Heat-bath dynamics of the paths of a 3-state Markov chain

A doubly infinite sequence of the letters a, b, c is a stationary Markov chain, whose transition matrix is [[3,2,0], [2,1,2], [1,2,2]]/5. At rate 1 each site is redrawn given all the others. Bound the generator's gap Δ in equilibrium.

All bounds are rounded outwards (lower ones down, upper ones up). The percentage width comes from the printed bounds, as does the percentage after “at least”, which is rounded down.

Minus the generator is H = Σhᵢ, with projectors hᵢ = 1 − (conditional average over site i). In each context, with a dot for that site, the odds of a:b:c are
9:4:0 in a·a
3:1:0 in a·b
3:1:1 in b·a
4:1:4 in b·b
0:1:2 in b·c
3:4:2 in c·a
1:1:2 in c·b
0:1:1 in c·c
Elsewhere its value is forced.
The moves connect all fillings of 2 or more sites, so only constants are invariant.

Path coupling gives Δ ≥ κ if a one-site difference between two copies always heals faster, by κ, than it spreads. The same update rule extends to forbidden configurations, so the copies may pass through those. The difference heals at rate 1, and spreads at the total variation by which it shifts a neighbour's law. When the site beyond is a, b, c, that is:
difference | left | right | worst total
a/b | 3/52, 11/45, 5/18 | 1/5, 4/9, 2/3 | 17/18
a/c | 9/13, 3/5, 1/3 | 14/39, 1/2, 1/2 | 31/26
b/c | 3/4, 4/9, 1/4 | 4/15, 7/36, 1/6 | 61/60
So κ = 1 − 31/26 = −5/26, which fails.

On 2 free sites (in parentheses) between fixed ones, the slowest blocks of H are
a(aa,ab,ba,bb,bc)b: [[261,−117,−144,0,0], [−351,468,0,−117,0], [−324,0,584,−52,−208], [0,−351,−208,767,−208], [0,0,−208,−52,260]]/468, characteristic polynomial x(x − 1)(x − 2)(624x² − 1248x + 427), eigenvalues 0, 0.438, 1, 1.56, 2
a(ab,bb,bc)c: [[3,−3,0], [−9,17,−8], [0,−4,4]]/12, characteristic polynomial x(2x² − 4x + 1), eigenvalues 0, (2 − √2)/2, (2 + √2)/2
b(aa,ab,ba,bb,bc,ca,cb,cc)b: [[117,−45,−36,0,0,−36,0,0], [−135,235,0,−20,0,0,−80,0], [−108,0,244,−20,−80,−36,0,0], [0,−80,−80,320,−80,0,−80,0], [0,0,−80,−20,220,0,0,−120], [−108,0,−36,0,0,279,−45,−90], [0,−80,0,−20,0,−45,235,−90], [0,0,0,0,−60,−45,−45,150]]/180, characteristic polynomial x(x − 2)³(4860x⁴ − 19440x³ + 27678x² − 16476x + 3403), eigenvalues 0, 0.464, 0.866, 1.13, 1.54, …

A short certificate, checked exactly, is M = {h₁,h₂} + ΣᵢΣ_P aᵢ(P) Pᵢ ≥ 0, where h = ΣP, with one projector P for each context:
context | a₁, a₂ | 1 − Σa
a·a | 0.68, 0.19 | 0.13
a·b, b·a | 0.65, 0.22 | 0.13
b·b | 0.39, 0.48 | 0.13
b·c | 0.1, 0.77 | 0.13
c·a | 0.5, 0.37 | 0.13
c·b | 0.25, 0.62 | 0.13
c·c | 0.15, 0.72 | 0.13
The anticommutators have total weight 1 at distance 1, as in H², and farther terms commute and have products ≥ 0. So the translates of M add up to at most H² − 0.13H, and Δ ≥ 0.13.

The transfer matrix on a, b, c is [[3,2,0], [2,1,2], [1,2,2]]/5. From (5x + 1)(5x − 2)(x − 1) = 0 its top eigenvalue is 1, with left vector (4, 3, 2) and right (1, 1, 1). So P(aa) = 4/15, P(ab) = 8/45, P(ba) = 2/15, P(bb) = 1/15, P(bc) = 2/15, P(ca) = 2/45, P(cb) = 4/45, P(cc) = 4/45.

Upper bounds. A test function Σₓe^(ikx)uₓ gives Δ ≤ f/S, its Dirichlet form over its variance, per site. Below, [w] is 1 where the string w occurs and 0 elsewhere. For u = [a] − [c] at k = 0, f sums probability × rate × |change|² over one direction of each move that contributes: a(b→a)a 16/225 × 9/13 × 1; a(b→a)b 8/225 × 3/4 × 1; b(b→a)a 2/75 × 3/5 × 1; b(b→a)b 1/75 × 4/9 × 1; b(c→a)a 2/75 × 3/5 × 4; b(c→a)b 4/75 × 4/9 × 4; b(c→b)a 2/75 × 1/5 × 1; b(c→b)b 4/75 × 1/9 × 1; b(c→b)c 4/75 × 1/3 × 1; c(b→a)a 8/225 × 1/3 × 1; c(b→a)b 4/225 × 1/4 × 1; c(c→a)a 4/225 × 1/3 × 4; c(c→a)b 8/225 × 1/4 × 4; c(c→b)a 4/225 × 4/9 × 1; c(c→b)b 8/225 × 1/4 × 1; c(c→b)c 8/225 × 1/2 × 1. S is the Fourier sum of the covariances at all distances, and both come from unrounded values. The best few distinct bounds from each length of string, with k the best multiple of π/2 or π/3 for each u:
u | mean | covariance at distance 0, 1, … | k | S | f | Δ ≤
[a] | 4/9 | 20/81, 28/405, 68/2025 | 0 | 40/81 | 0.1686 | 0.342
[b] | 1/3 | 2/9, −2/45, 2/225 | π | 1/3 | 0.178 | 0.534
[c] | 2/9 | 14/81, 16/405, 44/2025 | 0 | 26/81 | 1196/10125 | 46/125
[a] − [c] | 2/9 | 50/81, 106/405, 206/2025 | 0 | 40/27 | 0.396 | 0.268
[aa] | 4/15 | 44/225, 4/45, 28/1125 | 0 | 104/225 | 0.2734 | 0.592
[cc] | 4/45 | 164/2025, 56/2025, 64/10125 | 0 | 4/25 | 244/2025 | 61/81
[aaa] | 4/25 | 84/625, 44/625, 4/125 | 0 | 232/625 | 0.308 | 0.830
[abc] | 16/225 | 0.0661, −256/50625, −256/50625 | π | 0.0703 | 34/625 | 0.774
Optimizing u on 2, 3, 4, 5, 6 sites (5, 13, 34, 89, 233 parameters, 0.3 s) gives Δ ≤ 0.2667, 0.26129, 0.26109, 0.26107, 0.26106 at k = 0.

Lower bounds. Let εₘ be the least nonzero level of m consecutive terms with the worst fixed boundary. Terms more than 1 apart commute, so their products are ≥ 0, and ‖h‖ ≤ 1. Squaring the block and adding its translates, as Knabe did, then gives Δ ≥ (mεₘ − 1)/(m − 1). Gosset and Mozgunov's weights j(m + 1 − j) on the terms give (28/27)(ε₆ − 3/28) at m = 6. More flexibly, a semidefinite program makes Σᵢⱼhᵢhⱼ/(m − |i − j|) − γΣhᵢ/m + Y⊗1 − 1⊗Y ≥ 0 on the block, where Y acts on the excited states of m − 1 terms, within each class of strings that they connect. Over all translates Y cancels and only distant products are missing, so H² ≥ γH and Δ ≥ γ.
m | largest matrix | εₘ ≥ | that boundary | Knabe | Gosset–Mozgunov | unknowns in Y | γ | seconds
2 | 8 | 0.2928 | a…c | none | none | 16 | 0.161 | 0.03
3 | 21 | 0.3437 | a…c | 0.0155 | 0.0606 | 155 | 0.250 | 0.06
4 | 55 | 0.3133 | a…c | 0.0844 | 0.134 | 1180 | 0.2597 | 0.7
5 | 144 | 0.3040 | a…c | 0.13 | 0.176 | 8394 | 0.26079 | 98
6 | 377 | 0.2935 | a…c | 0.1522 | 0.193 | – | not run | 0.4

What mattered at m = 4. Each version of that inequality is limited by a worst block state (uncertified), whose products at distance 0, 1, … add up to about the best γ, in units of its energy. With Y = 0 it has 14, 30, 36, 20% of its energy on successive terms, whereas Y forces equal shares.
version | % of its energy in the leading contexts | products by distance | γ
Y = 0 | b·b: 27, a·b: 21, b·c: 20, a·a: 9, the rest: 23 | 1.0000, −0.9253, 0.0168, ≈0 | 0.0914
no products beyond distance 1 | b·b: 25, b·a: 21, c·b: 16, c·a: 15, the rest: 23 | 1.000, −0.781 | 0.218
full | b·b: 27, b·a: 21, c·b: 14, c·a: 13, the rest: 25 | 1.000, −0.756, 0.016, 0.001 | 0.2597

So 0.26079 ≤ Δ ≤ 0.26106, a width of 0.10% of the upper bound. The level ε₆ exceeds Δ by at least 12%.